Bounds on the charge gap of a C₁₂H₁₂ non-Kekulé diradical with one hexagon in the Hubbard model

The molecule is C₁₂H₁₂, with the SMILES [CH2]C(=C)c1ccc(C([CH2])=C)cc1. Its 12 carbons, numbered in that order, have one π orbital each, and the 12 bonds are 1–2–3, 4–5–6–7–8–9, 11–12, 2–4, 4–12, 7–11 and 8–10. The Hamiltonian is H = −t Σ hᵢⱼ + U Σ nᵢ↑nᵢ↓, where hᵢⱼ = Σσ (c†ᵢσ cⱼσ + h.c.) hops along a bond. Here t = 1 and U = 2, so energies are in units of t.

E(N) is the lowest energy of this finite lattice model with N π electrons and any spin. We bound Δ = E(13) + E(11) − 2E(12), the model's ionization energy less its electron affinity.

Bounds are rounded outwards (lower ones down, upper ones up). Differences and percentages come from the printed numbers.

The Hückel levels are ±2.2784, ±1.8912, ±1.3174, ±1, ±0.7046 and 0 (twice), so 12 free electrons leave an open shell, with two in the two orbitals at 0. The graph is bipartite, so particle–hole symmetry gives E(13) = E(11) + 2.

energy | N = 11 | N = 12 | N = 13 | second difference
free electrons | −14.3832 | −14.3832 | −14.3832 | 0.0000
least interaction energy | 0 | 0 | 2 | 2
best determinant found (upper bounds) | −9.547 | −9.084 | −7.547 | 1.074
Lanczos vector (upper bounds) | −10.228 | −9.738 | −8.228 | 1.020

The Lanczos vectors have spins 1/2, 0 and 1/2. To prove Δ > 0, lower bounds on E(11) and E(13) must add up to more than 2×(−9.738) = −19.476. For each N we minimize ⟨H⟩ over moments for which ⟨A†B⟩ is a positive semidefinite matrix and ⟨A†(Σnᵢ − N)⟩ = 0, averaging over the 16 permutations of the atoms that preserve H, and verify the dual solution in interval arithmetic. For N = 11 and 13 every multiplet has a member with total Sᶻ = ½, so that is fixed too. Rung 0 draws A and B from 1, cᵢσ, nᵢ, nᵢ↑nᵢ↓, cᵢ↑cᵢ↓ and the spins Sᵢ, and each later rung adds a family, all together with adjoints, spin-rotated images and i ↔ j.

rung | added | most moments | seconds | E(11) ≥ | E(12) ≥ | E(13) ≥ | Δ ≥ | Δ ≤
0 | – | 238 | 0.6 | −14.384 | −14.384 | −12.384 | −7.292 | 10.312
1 | nᵢ↓cᵢ↑ on the 12 atoms | 338 | 0.5 | −10.998 | −10.360 | −8.998 | −0.520 | 2.264
2 | Sᶻᵢcⱼ↑ + S⁻ᵢcⱼ↓ on the 12 bonds | 663 | 1.7 | −10.613 | −9.985 | −8.613 | 0.250 | 1.514
3 | Sᶻᵢcₖ↑ + S⁻ᵢcₖ↓ on the 16 pairs i, k two bonds apart | 1350 | 8.6 | −10.465 | −9.839 | −8.465 | 0.546 | 1.222
4 | c†ⱼ↓cᵢ↑cᵢ↓ on the 12 bonds | 2016 | 20 | −10.441 | −9.834 | −8.441 | 0.594 | 1.212
5 | c†ᵢσ cⱼσ′ and cᵢσ cⱼσ′ on the 12 bonds | 2388 | 29 | −10.412 | −9.822 | −8.412 | 0.652 | 1.188
6 | nᵢcⱼ↑ on the 12 bonds | 3179 | 57 | −10.370 | −9.797 | −8.370 | 0.736 | 1.138

Rung 2 is the first to prove Δ > 0. By the last, 12 electrons are favoured over both 11 and 13 for every chemical potential between −9.738 + 10.370 = 0.632 and −8.370 + 9.738 = 1.368. The last brackets on the three energies are 0.142, 0.059 and 0.142 wide, which makes that on Δ 0.402 wide, or 39% of the trial states' |Δ|.

Rung 5 gives these bounds when it is told less about the sector.

rung 5 with | E(11) ≥ | E(12) ≥ | E(13) ≥ | Δ ≥ | Δ ≤
no condition on Sᶻ | −10.419 | −9.822 | −8.419 | 0.638 | 1.188
only ⟨Σnᵢ⟩ = N | −10.419 | −9.822 | −8.419 | 0.638 | 1.188

These are some of the last rung's uncertified moments, with the symmetry-averaged trial states' in brackets.

moment | N = 11 | N = 12 | N = 13
⟨n₁⟩ | 0.847 (0.809) | 1.000 (1.000) | 1.153 (1.191)
⟨n₂⟩ | 0.916 (0.923) | 1.000 (1.000) | 1.084 (1.077)
⟨n₄⟩ | 0.958 (0.989) | 1.000 (1.000) | 1.042 (1.011)
⟨n₅⟩ | 0.966 (0.985) | 1.000 (1.000) | 1.034 (1.015)
Σ⟨nᵢ↑nᵢ↓⟩ | 1.518 (1.665) | 1.847 (1.904) | 2.518 (2.665)

For other values of U rung 5 gives:

U | E(11) | E(12) | E(13) | Δ ≥ | trial Δ | Δ ≤
1 | [−12.145, −12.096] | [−11.874, −11.849] | [−11.145, −11.096] | 0.408 | 0.506 | 0.556
4 | [−8.188, −7.741] | [−6.907, −6.698] | [−4.188, −3.741] | 1.020 | 1.914 | 2.332
8 | [−6.069, −5.450] | [−4.011, −3.803] | [1.931, 2.550] | 3.468 | 4.706 | 5.122
16 | [−4.578, −3.924] | [−2.080, −1.977] | [11.422, 12.076] | 10.798 | 12.106 | 12.312